Band minimum with Rashba spin–orbit coupling, in a rectangular lattice with plane group pm

A spin-½ particle in the infinite plane has H = p² + p₁σy − p₂σx + V, where p₁ and p₂ are the components of −i∇ along ∇x and across it (on the side of ∇y), and

V = 0.4 C₁ + 0.3 C₂ + 0.3 C₃
C₁ = sin y
C₂ = cos x cos y
C₃ = cos x sin y

The coordinates are the phases bᵢ·r of the cell's reciprocal basis, so ∇² = ∂x² + 0.5∂y², with energies in units of ħ²b₁²/2m. Reciprocal vectors G = (h, j) have integer entries, and |G|² = h² + 0.5j². Bound its least energy E₁ over all Bloch vectors.

Bounds are rounded outwards (lower ones down, upper ones up), and squared distances are rounded up. Percentages come from the printed numbers.

Term by term V ≥ −(0.4×1 + 0.3×1 + 0.3×1) = −1, and subdividing the cell proves V ≥ v = −0.762. First bound E₀, the least energy of p² + V, whose eigenfunction is positive and so fully symmetric.

function | t = p² | mean square
f₁ = 1 | 0 | 1
f₂ = sin y | 0.5 | 1/2
f₃ = cos x | 1 | 1/2
f₄ = cos x cos y | 1.5 | 1/4
f₅ = cos x sin y | 1.5 | 1/4
f₆ = cos 2y | 2 | 1/2
f₇ = cos x cos 2y | 3 | 1/4
f₈ = cos x sin 2y | 3 | 1/4

C₁f₁ = f₂
C₂f₁ = f₄
C₃f₁ = f₅
Vf₁ = 0.4 f₂ + 0.3 f₄ + 0.3 f₅
C₁f₂ = (1/2) f₁ − (1/2) f₆
C₂f₂ = (1/2) f₈
C₃f₂ = (1/2) f₃ − (1/2) f₇
Vf₂ = 0.2 f₁ + 0.15 f₃ − 0.2 f₆ − 0.15 f₇ + 0.15 f₈

Orthogonal to f₁ and f₂, p² + V ≥ t + v ≥ 0.5 − 0.762 = −0.262. So E = −0.263 is a lower bound if the Schur complement of p² + V − E on f₁ and f₂ is nonnegative. Each other function lowers that by at most the product of its couplings over t + v − E, which leaves [[a, b], [b, c]], with
a = 0.263 − 0.045/1.001 ≥ 0.218
c = 0.3815 − 0.01125/0.501 − 0.02/1.501 − 0.01125/2.501 ≥ 0.3412
b = 0.2
As a > 0 and ac ≥ b², E₀ ≥ −0.263. From above, f₁ + u f₂ has energy (0.4 u + 0.25 u²)/(1 + 0.5 u²), and u = −0.64 gives E₀ ≤ −0.127. More functions give −0.1630 ≤ E₀ ≤ −0.1629.

Without V the least energy is min [p² − |p|] = −0.25, so E₁ ≥ −1.012. Multiplying the minimizing spinor plane wave by that eigenfunction gives E₁ ≤ E₀ − 0.25 ≤ −0.412. Completing squares, H = (p₁ + 0.5σy)² + (p₂ − 0.5σx)² − 0.5 + V. A gauge field, even a matrix one, can't bring the kinetic energy below that of the spinor's modulus, so this diamagnetic inequality gives E₁ ≥ E₀ − 0.5 ≥ −0.663. Or give a share s of p² to the spin terms and the rest to V, and add the two parts' least energies. These rows include the best of s = 0.1, 0.2, …, 0.9:

s | spin part ≥ | lattice part ≥ | E₁ ≥
0.5 | −0.500 | −0.262 | −0.762
0.7 | −0.358 | −0.343 | −0.701
0.9 | −0.278 | −0.502 | −0.780

V's symmetries, with the spin turned to match, and time reversal leave 1/4 of the zone, a quadrilateral with corners Γ = (0, 0), Y = (0, 1/2), X = (1/2, 0) and S = (1/2, 1/2). Keep 86 spinor waves, and use H ≥ p² − |p| − 0.762 on the rest, with |p| ≥ |G| − max |k|, in a Schur complement at energy 0.4, to get a lower matrix. Cut the domain into cells, and let μ be the lower matrix's least eigenvalue at k, which is at most the lowest band there. For any point c, μ − |k − c|² is concave in k, so its least value at the corners bounds the whole cell. With rounded entries, eight triangles give E₁ ≥ −0.528:

corners | μ there | c | squared distance to c | least difference
Γ, Y, (1/4, 1/4) | −0.437, −0.439, −0.496 | (0.18, 0.25) | 0.064, 0.064, 0.005 | −0.503
Γ, (1/4, 0), (1/4, 1/4) | −0.437, −0.493, −0.496 | (0.24, 0.14) | 0.068, 0.010, 0.007 | −0.505
(1/4, 0), X, (1/4, 1/4) | −0.493, −0.505, −0.496 | (0.39, 0.11) | 0.026, 0.019, 0.030 | −0.526
(1/4, 1/4), Y, (1/4, 1/2) | −0.496, −0.439, −0.499 | (0.24, 0.39) | 0.010, 0.064, 0.007 | −0.506
(1/4, 1/4), (1/4, 1/2), S | −0.496, −0.499, −0.509 | (0.39, 0.39) | 0.030, 0.026, 0.019 | −0.528
(1/4, 1/4), X, (1/2, 1/4) | −0.496, −0.505, −0.508 | (0.4, 0.14) | 0.029, 0.020, 0.017 | −0.525
(1/4, 1/4), (1/2, 1/4), (3/8, 3/8) | −0.496, −0.508, −0.513 | (0.4, 0.28) | 0.023, 0.011, 0.006 | −0.519
(3/8, 3/8), (1/2, 1/4), S | −0.513, −0.508, −0.509 | (0.45, 0.38) | 0.006, 0.011, 0.010 | −0.519

Ritz's value at about (0.410, 0.500), found by the bisection below, gives E₁ ≤ −0.513813. The slack is the distance to the best upper bound, as a share of E₀ − E₁ ≈ 0.351. Now bisect the worst cell repeatedly, each half keeping its parent's bound if that is better. Here the corner values and distances aren't rounded.

method | E₁ ≥ | slack | time
diamagnetic | −0.663 | 43% | –
sharing, s = 0.7 | −0.701 | 53% | –
two triangles | −0.571 | 16% | 15 ms
eight triangles | −0.527 | 3.8% | 90 ms
30 triangles | −0.51424 | 0.12% | 0.3 s
120 triangles | −0.513825 | 0.0034% | 1.4 s

So −0.513825 ≤ E₁ ≤ −0.513813. At Γ the band is at least −0.437, so the minimum isn't there. The spin terms gain between 1.40 and 1.41 times what they do without V. At other couplings:

spin–orbit terms times | E₀ − E₁ | without V | a near-best k
0.5 | [0.097, 0.098] | 0.063 | (0.21, 0.50)
1 | [0.350, 0.351] | 0.250 | (0.41, 0.50)
1.5 | [0.717, 0.718] | 0.563 | (0.33, 0)